Traces of powers of H for an Ising model with Dzyaloshinskii–Moriya terms on a triangle

Each site has a spin ½ with Pauli matrices X, Y, Z, and a string is a product of these. From symmetries and four moments of the spectrum, bound the lowest eigenvalue E₀ of
  (a) H = −Z₁Z₂ − Z₁Z₃ − Z₂Z₃ + X₁Z₂ − Z₁X₂ + X₁Z₃ − Z₁X₃ + X₂Z₃ − Z₂X₃
  (b) H = −2Z₁Z₂ − 2Z₁Z₃ − 2Z₂Z₃ + X₁Z₂ − Z₁X₂ + 2X₁Z₃ − 2Z₁X₃ + X₂Z₃ − Z₂X₃

Bounds are rounded outwards (lower ones down, upper ones up). Percentages come from the rounded numbers as printed.

(a) Let τ be the trace divided by 8, which picks out the constant term. Then τ(H) = 0 and τ(H²) = 1 + 1 + 1 + 1 + 1 + 1 + 1 + 1 + 1 = 9. The commuting pairs give
  2(−Z₁Z₂)(−Z₁Z₃) = 2Z₂Z₃
  2(−Z₁Z₂)(−Z₂Z₃) = 2Z₁Z₃
  2(−Z₁Z₂)(−Z₁X₃) = 2Z₂X₃
  2(−Z₁Z₂)(−Z₂X₃) = 2Z₁X₃
  2(−Z₁Z₃)(−Z₂Z₃) = 2Z₁Z₂
  2(−Z₁Z₃)(−Z₁X₂) = 2X₂Z₃
  2(−Z₁Z₃)(X₂Z₃) = −2Z₁X₂
  2(−Z₂Z₃)(X₁Z₂) = −2X₁Z₃
  2(−Z₂Z₃)(X₁Z₃) = −2X₁Z₂
  2(X₁Z₂)(−Z₁X₂) = −2Y₁Y₂
  2(X₁Z₂)(X₁Z₃) = 2Z₂Z₃
  2(X₁Z₂)(−Z₂X₃) = −2X₁X₃
  2(−Z₁X₂)(−Z₁X₃) = 2X₂X₃
  2(−Z₁X₂)(X₂Z₃) = −2Z₁Z₃
  2(X₁Z₃)(−Z₁X₃) = −2Y₁Y₃
  2(X₁Z₃)(X₂Z₃) = 2X₁X₂
  2(−Z₁X₃)(−Z₂X₃) = 2Z₁Z₂
  2(X₂Z₃)(−Z₂X₃) = −2Y₂Y₃
so H² = 9 + 4Z₂Z₃ + 2Z₂X₃ + 2Z₁X₃ + 4Z₁Z₂ + 2X₂Z₃ − 2Z₁X₂ − 2X₁Z₃ − 2X₁Z₂ − 2Y₁Y₂ − 2X₁X₃ + 2X₂X₃ − 2Y₁Y₃ + 2X₁X₂ − 2Y₂Y₃. Pairing equal strings, τ(H³) = −4 − 4 − 2 + 2 − 2 − 2 + 2 − 2 = −12 and τ(H⁴) = 9² + 4² + 2² + 2² + 4² + 2² + 2² + 2² + 2² + 2² + 2² + 2² + 2² + 2² + 2² = 161.

By Samuelson's inequality, a value taken by a fraction w of a list is within √(variance·(1/w − 1)) of its mean. With w = 1/8, E₀ ≥ −√(9·7) = −3√7 ≥ −7.9373. But every term has an even number of spins and the number of sites is odd, so by Kramers' theorem every level is at least double. Then w = 1/4 and E₀ ≥ −3√3 ≥ −5.1962.

The same inequality holds for the spectrum of (H − 2)². For (H − a)², the mean is τ(H²) + a² and the variance is τ(H⁴) − τ(H²)² − 4aτ(H³) + 4a²τ(H²). Here the mean is 9 + 4 = 13 and the variance is 161 − 81 + 96 + 144 = 320. So (E₀ − 2)² ≤ 13 + √(320·3) = 13 + 8√15, and E₀ ≥ −4.6321.

The best mixed state proportional to (H − b)² has as its energy the lower root of τ(H²)x² − τ(H³)x − τ(H²)². From 9x² + 12x − 81 = 0, E₀ ≤ −2/3 − √85/3 ≤ −3.7398. To do better, take the state (unnormalized, with Z = 1 on ↑):
  7|↑↑↑⟩ + 3|↑↑↓⟩ + |↑↓↓⟩ − 3|↓↑↑⟩ + |↓↓↑⟩ on sites 1, 2 and 3, with ⟨X₁Z₂⟩ = ⟨X₁Z₃⟩ = −14/23, ⟨Z₁X₂⟩ = 4/23, ⟨Z₁Z₂⟩ = ⟨Z₂Z₃⟩ = 49/69, ⟨Z₁X₃⟩ = ⟨Z₂X₃⟩ = 14/23, ⟨Z₁Z₃⟩ = 29/69, ⟨X₂Z₃⟩ = −4/23
This gives ⟨H⟩ = −49/69 − 29/69 − 49/69 − 14/23 − 4/23 − 14/23 − 14/23 − 4/23 − 14/23 = −319/69 ≤ −4.6231.

Hence −4.6321 ≤ E₀ ≤ −4.6231, a gap of 0.19% of the trial energy's depth below the spectrum's mean (at 0). Numerically (uncertified) E₀ ≈ −4.62721, so the lower bound has 54% of the slack.

(b) Here τ(H²) = 4 + 4 + 4 + 1 + 1 + 4 + 4 + 1 + 1 = 24. The commuting pairs give
  2(−2Z₁Z₂)(−2Z₁Z₃) = 8Z₂Z₃
  2(−2Z₁Z₂)(−2Z₂Z₃) = 8Z₁Z₃
  2(−2Z₁Z₂)(−2Z₁X₃) = 8Z₂X₃
  2(−2Z₁Z₂)(−Z₂X₃) = 4Z₁X₃
  2(−2Z₁Z₃)(−2Z₂Z₃) = 8Z₁Z₂
  2(−2Z₁Z₃)(−Z₁X₂) = 4X₂Z₃
  2(−2Z₁Z₃)(X₂Z₃) = −4Z₁X₂
  2(−2Z₂Z₃)(X₁Z₂) = −4X₁Z₃
  2(−2Z₂Z₃)(2X₁Z₃) = −8X₁Z₂
  2(X₁Z₂)(−Z₁X₂) = −2Y₁Y₂
  2(X₁Z₂)(2X₁Z₃) = 4Z₂Z₃
  2(X₁Z₂)(−Z₂X₃) = −2X₁X₃
  2(−Z₁X₂)(−2Z₁X₃) = 4X₂X₃
  2(−Z₁X₂)(X₂Z₃) = −2Z₁Z₃
  2(2X₁Z₃)(−2Z₁X₃) = −8Y₁Y₃
  2(2X₁Z₃)(X₂Z₃) = 4X₁X₂
  2(−2Z₁X₃)(−Z₂X₃) = 4Z₁Z₂
  2(X₂Z₃)(−Z₂X₃) = −2Y₂Y₃
so H² = 24 + 12Z₂Z₃ + 6Z₁Z₃ + 8Z₂X₃ + 4Z₁X₃ + 12Z₁Z₂ + 4X₂Z₃ − 4Z₁X₂ − 4X₁Z₃ − 8X₁Z₂ − 2Y₁Y₂ − 2X₁X₃ + 4X₂X₃ − 8Y₁Y₃ + 4X₁X₂ − 2Y₂Y₃. Pairing equal strings, τ(H³) = −2·12 − 2·6 − 2·12 − 8 + 4 + 2·(−4) − 2·4 + 4 − 8 = −84 and τ(H⁴) = 24² + 12² + 6² + 8² + 4² + 12² + 4² + 4² + 4² + 8² + 2² + 2² + 4² + 8² + 4² + 2² = 1200.

With w = 1/8, E₀ ≥ −√(24·7) = −2√42 ≥ −12.9615. Again every level is at least double. Then w = 1/4 and E₀ ≥ −6√2 ≥ −8.4853.

The same inequality holds for the spectrum of (H − 3)². Here the mean is 24 + 9 = 33 and the variance is 1200 − 576 + 1008 + 864 = 2496. So (E₀ − 3)² ≤ 33 + √(2496·3) = 33 + 24√13, and E₀ ≥ −7.9332.

From 24x² + 84x − 576 = 0, E₀ ≤ −6.9521. To do better, take the state:
  6|↑↑↑⟩ + 2|↑↑↓⟩ − 2|↓↑↑⟩ + |↓↓↑⟩ − |↓↓↓⟩ on sites 1, 2 and 3, with ⟨X₁Z₂⟩ = ⟨X₁Z₃⟩ = −12/23, ⟨Z₁X₂⟩ = 2/23, ⟨Z₁Z₂⟩ = 19/23, ⟨Z₁X₃⟩ = ⟨Z₂X₃⟩ = 13/23, ⟨Z₁Z₃⟩ = 14/23, ⟨X₂Z₃⟩ = −2/23, ⟨Z₂Z₃⟩ = 18/23
This gives ⟨H⟩ = −2·(19/23) − 2·(14/23) − 2·(18/23) − 12/23 − 2/23 + 2·(−12/23) − 2·(13/23) − 2/23 − 13/23 = −181/23 ≤ −7.8695.

Hence −7.9332 ≤ E₀ ≤ −7.8695, a gap of 0.81% of the trial energy's depth below the spectrum's mean (at 0). Numerically E₀ ≈ −7.9301, so the upper bound has 95% of the slack.